Freezing one spin at a time: a lower bound for a C₁₂H₈ hydrocarbon with three pentagons in the Hubbard model

The molecule is C₁₂H₈, with the SMILES C=C1C=CC2=C1C1=CC=CC1=C2. Its 12 carbons, numbered in that order, have one π orbital each, and the 14 bonds are 1–2–…–12, 2–6, 5–12 and 7–11. The Hamiltonian is H = −Σ tᵢⱼhᵢⱼ + U Σ nᵢ↑nᵢ↓, where hᵢⱼ = Σσ (c†ᵢσ cⱼσ + h.c.) hops along a bond. The hopping tᵢⱼ is 1.1 on 1–2 and 3–4, 0.9 on 2–3, 2–6, 4–5 and 7–11, and 1 on the other bonds, with U = 2.

We bound E₀, the lowest energy of this finite lattice model with 12 π electrons, from below using only 12×12 matrices.

Bounds are rounded outwards (lower ones down, upper ones up), unless marked “about”. Gaps and percentages come from the printed numbers.

The Hückel levels are −2.459, −1.893, −1.339, −1.039, −0.853, −0.341, 0, 0.595, 1.558, 1.699, 1.966 and 2.106, so 12 free electrons close a shell below a gap of 0.341. Minimizing the one-body part and the interaction separately gives about −15.85. From above, the best determinant found, which breaks spin symmetry with |n↑ − n↓| up to 0.43, gives −9.826 and a Lanczos vector of spin 0 over 853,776 determinants gives E₀ ≤ −10.564, a correlation energy of 0.738.

Every multiplet has a state with six electrons of each spin. Write H = H↑ + H↓, where H↑ has the up spins' one-body terms and half of the interaction. The down electrons don't move in H↑ (a Falicov–Kimball model), so its minimum is found by freezing them on six atoms, raising those by 1, and filling the lowest six levels. H↓ has the same minimum. There are 924 patterns, and all were bounded in interval arithmetic in 0.07 s. These are the lowest eight and the highest two. A bond is cut if just one of its ends holds a frozen electron.

frozen on | equivalent patterns | bonds cut | moving electrons there | energy ≥
{1, 4, 6, 8, 10, 12} | 1 | 12 | 1.80 | −5.7385
{1, 3, 6, 8, 10, 12} | 1 | 12 | 1.80 | −5.7216
{2, 4, 6, 8, 10, 12} | 1 | 12 | 1.80 | −5.6940
{1, 2, 6, 8, 10, 12} | 1 | 9 | 2.05 | −5.6065
{1, 2, 4, 8, 10, 12} | 1 | 10 | 2.01 | −5.5991
{1, 4, 6, 7, 10, 12} | 1 | 11 | 1.92 | −5.5972
{1, 3, 5, 8, 10, 12} | 1 | 10 | 1.92 | −5.5963
{2, 3, 6, 8, 10, 12} | 1 | 10 | 1.93 | −5.5919
{5, 6, 7, 8, 9, 11} | 1 | 6 | 2.37 | −5.0480
{5, 7, 8, 9, 11, 12} | 1 | 5 | 2.29 | −5.0449

With {1, 4, 6, 8, 10, 12} frozen, the filled levels are −2.089, −1.575, −0.961, −0.609, −0.403 and −0.102, and the next is 1.000. No pattern cuts more than its 12 bonds. Before rounding, the filled levels add up to the table's first energy, so E₀ ≥ 2×(−5.7385) = −11.4770. That closes 83% of the distance from −15.85 to the upper bound and leaves 124% of the correlation energy.

Nothing yet makes the frozen and the moving electrons share one density, as the two spins do at Sᶻ = 0 in any multiplet. Adding Σ wᵢ(nᵢ↑ − nᵢ↓) to H↑ and subtracting it from H↓ leaves H unchanged, and keeps the halves mirror images. A moving electron now pays wᵢ and a frozen one −wᵢ. The table gives densities per spin and atom for the pattern above, each rounded on its own, and tuned values of w, with w₁ = 0.

atom | frozen | moving | trial state | w
1 | 1 | 0.26 | 0.47 | 0
2 | 0 | 0.66 | 0.49 | 0.02
3 | 0 | 0.72 | 0.52 | 0.12
4 | 1 | 0.35 | 0.51 | 0.11
5 | 0 | 0.70 | 0.54 | 0.15
6 | 1 | 0.32 | 0.45 | 0.17
7 | 0 | 0.70 | 0.54 | 0.18
8 | 1 | 0.30 | 0.48 | 0.2
9 | 0 | 0.72 | 0.53 | 0.22
10 | 1 | 0.30 | 0.45 | 0.17
11 | 0 | 0.69 | 0.55 | 0.18
12 | 1 | 0.27 | 0.47 | 0.05

lowest patterns now | bonds cut | filled levels' sum ≥ | Σw over the pattern | energy ≥
{4, 6, 8, 9, 10, 11} | 8 | −4.5621 | 1.05 | −5.6121
{1, 4, 6, 8, 10, 12} | 12 | −4.9082 | 0.7 | −5.6082
{2, 4, 6, 8, 10, 12} | 12 | −4.8870 | 0.72 | −5.6070
{1, 4, 6, 8, 10, 11} | 11 | −4.7768 | 0.83 | −5.6068
{4, 6, 7, 8, 10, 12} | 10 | −4.7262 | 0.88 | −5.6062
{2, 4, 6, 8, 10, 11} | 11 | −4.7560 | 0.85 | −5.6060

So E₀ ≥ 2×(−5.6121) = −11.2242, and the gap shrinks by 28%, to 89% of the correlation energy. For other U and electron numbers N the same steps give:

U | N | a lowest pattern at w = 0 | bonds cut | E₀ ≥ | with tuned w | E₀ ≤ (determinant)
−4 | 12 | {2, 3, 5, 7, 9, 11} | 12 | −32.525 | −32.383 | −29.865
0.5 | 12 | {1, 4, 6, 8, 10, 12} | 12 | −14.608 | −14.399 | −14.317
4 | 12 | {1, 4, 6, 8, 10, 12} | 12 | −8.525 | −8.395 | −5.797
8 | 12 | {1, 4, 6, 8, 10, 12} | 12 | −5.311 | −5.297 | −2.985
16 | 12 | {2, 4, 6, 8, 10, 12} | 12 | −2.902 | −2.902 | −1.502
2 | 10 | {1, 3, 4, 6, 12} | 8 | −12.310 | −12.020 | −10.977
2 | 14 | {2, 4, 5, 7, 9, 11, 12} | 10 | −8.751 | −8.550 | −7.650